Forces and potentials from energy bounds for ¹Σ⁺ and ³Σ⁺ in two electrons on charges 3/2, 3/2 and 1/2 (line, R = 2.5 bohr)

Two electrons move in the continuum around fixed point charges: X(1), X(2) and X(3) lie on a line in that order, with spacing R, where R = 2.5. In atomic units Ĥ = h₁ + h₂ + 1/r₁₂, with h = −∇²/2 − (3/2)/r_X(1) − (3/2)/r_X(2) − (1/2)/r_X(3). Energies omit the Coulomb energy among the centres, (3/4)/2.5 + (9/4)/2.5 + (3/4)/5 = 1.35. The point group is C∞v, of whose rotations about the z axis only multiples of 45° are used to sort the states. In each of the sectors ¹Σ⁺ (totally symmetric) and ³Σ⁺, the levels are E₀ ≤ E₁ ≤ …, with each multiplet counted once. What does an enclosure of E₀ prove about the exact state?

Bounds are rounded outwards (lower ones and ρ down, upper ones up), and the factor 2λ + 2c − s is rounded up. Relative widths come from the printed numbers.

Certified lower bounds on the levels of h include −1.9986 (1σ), −1.7208 (2σ), −0.9117 (3σ) and −0.7631 (4σ). Their sums bound the levels of Ĥ, as the repulsion is positive. Bazley's projection, 1/r₁₂ ≥ (Q r₁₂ Q)⁻¹ with Q spanned by the pairs of 35 orbitals, restores part of it:

sector | some low configurations without repulsion | Bazley's E₀ ≥ | Bazley's E₁ ≥
¹Σ⁺ | (1σ)² −3.9972, 1σ 2σ −3.7194, (2σ)² −3.4416 | −3.4365 | −2.9721
³Σ⁺ | 1σ 2σ −3.7194, 1σ 3σ −2.9103, 1σ 4σ −2.7617 | −3.3287 | −2.5991

A normalized ψ of K correlated Gaussians has λ = ⟨Ĥ⟩ and r = (Ĥ − λ)ψ. Even with half its kinetic energy, h is certified to stay above −3.3. So with T the electrons' kinetic energy and any s > 0, Ĥ + c ≥ (T + s)/2 for c = 6.6 + s/2. Given ρ ≤ E₁ and μ ≥ ⟨r|(Ĥ + c)⁻¹|r⟩, the weighted Temple inequality bounds λ − E₀ by ε = μ(ρ + c)/(ρ − λ). Where Bazley's bound on E₀ is closer, ε is the distance to that. The part χ of ψ orthogonal to the exact state lies above ρ and has ⟨χ|Ĥ − E₀|χ⟩ ≤ ε, so ‖χ‖² ≤ b = ε/(ρ − λ) and ⟨χ|T|χ⟩ ≤ τ = 2ε + (2λ + 2c − s)b. By hydrogen's inequality ⟨χ|1/r|χ⟩ ≤ ‖χ‖‖∇χ‖, its 1/r₁₂ is at most √(bτ), and its Σ1/r over both electrons twice that. For an operator A ≥ 0, √⟨A⟩ obeys the triangle inequality, so the exact mean lies between the two values (√⟨ψ|A|ψ⟩ ± √⟨χ|A|χ⟩)², once the larger is divided by 1 − b. Each step is rounded outwards, with μ covering the rounding of λ, and each ± has one more unit in its last digit for the rounding of the root before it.

¹Σ⁺ has ρ = −2.973, s = 2 and c = 7.6. Some smaller bases give:

K | λ | μ | ε | b | τ | √(T in ψ) ± √τ | exact T
32 | −3.4220 | 0.00204 | 0.0145 | 0.0323 | 0.235 | 1.415 ± 0.486 | [0.8, 3.8]
64 | −3.42280 | 0.000223 | 0.00230 | 0.00512 | 0.0372 | 1.416 ± 0.194 | [1.4, 2.7]
128 | −3.422879 | 1.90×10⁻⁵ | 0.000196 | 0.000436 | 0.00317 | 1.4155 ± 0.0565 | [1.84, 2.17]

At K = 256 (43 s), λ = −3.4228855 and μ = 1.96×10⁻⁶. Rounding up, ε = 0.0000202, b = 0.0000202/0.4498855 = 4.50×10⁻⁵, τ = 2·0.0000202 + 6.36·4.50×10⁻⁵ = 0.000327 and √(bτ) = 0.000122.

A | mean in ψ | its root ± √(bound in χ) | exact mean | relative width
T | 2.00378 | 1.4155 ± 0.0182 | [1.95, 2.06] | 5.5%
1/r₁₂ | 0.46634 | 0.6829 ± 0.0112 | [0.451, 0.482] | 6.6%
Σ1/r_X(1) | 1.80218 | 1.3425 ± 0.0158 | [1.760, 1.846] | 4.8%
Σ1/r_X(2) | 1.92342 | 1.3869 ± 0.0158 | [1.879, 1.968] | 4.6%
Σ1/r_X(3) | 0.60922 | 0.7805 ± 0.0158 | [0.584, 0.635] | 8.4%

³Σ⁺ has ρ = −2.6, s = 2 and c = 7.6. Some smaller bases give:

K | λ | μ | ε | b | τ | √(T in ψ) ± √τ | exact T
32 | −3.32202 | 0.000833 | 0.00577 | 0.00800 | 0.0641 | 1.542 ± 0.255 | [1.6, 3.3]
64 | −3.322350 | 9.53×10⁻⁵ | 0.000660 | 0.000914 | 0.00732 | 1.5415 ± 0.0857 | [2.11, 2.66]
128 | −3.3223869 | 8.88×10⁻⁶ | 0.0000615 | 8.52×10⁻⁵ | 0.000682 | 1.5415 ± 0.0263 | [2.29, 2.46]

At K = 256 (43 s), λ = −3.32238977 and μ = 7.67×10⁻⁷. Rounding up, ε = 0.00000531, b = 0.00000531/0.72238977 = 7.36×10⁻⁶, τ = 2·0.00000531 + 6.56·7.36×10⁻⁶ = 5.90×10⁻⁵ and √(bτ) = 2.09×10⁻⁵.

A | mean in ψ | its root ± √(bound in χ) | exact mean | relative width
T | 2.376153 | 1.54148 ± 0.00770 | [2.352, 2.400] | 2.0%
1/r₁₂ | 0.382081 | 0.61813 ± 0.00459 | [0.376, 0.388] | 3.1%
Σ1/r_X(1) | 1.921382 | 1.38614 ± 0.00648 | [1.903, 1.940] | 1.9%
Σ1/r_X(2) | 1.926995 | 1.38816 ± 0.00648 | [1.909, 1.946] | 1.9%
Σ1/r_X(3) | 0.616114 | 0.78493 ± 0.00648 | [0.605, 0.627] | 3.6%

The total energy E is E₀ ∈ [λ − ε, λ] plus the centres' own 1.35. The virial theorem gives the force on a uniform stretch, −R dE/dR = E + ⟨T⟩:

state | E | E + ⟨T⟩ | dE/dR | the frame tends to
¹Σ⁺ | [−2.0730, −2.0728] | [−0.1230, −0.0128] | [0.005, 0.050] | shrink
³Σ⁺ | [−1.9724, −1.9723] | [0.3796, 0.4277] | [−0.172, −0.151] | expand

The exact means are ordered (with overlapping ones in braces) as follows.
T: ¹Σ⁺ < ³Σ⁺
1/r₁₂: ³Σ⁺ < ¹Σ⁺
Σ1/r_X(1): ¹Σ⁺ < ³Σ⁺
Σ1/r_X(2): {¹Σ⁺, ³Σ⁺}
Σ1/r_X(3): {¹Σ⁺, ³Σ⁺}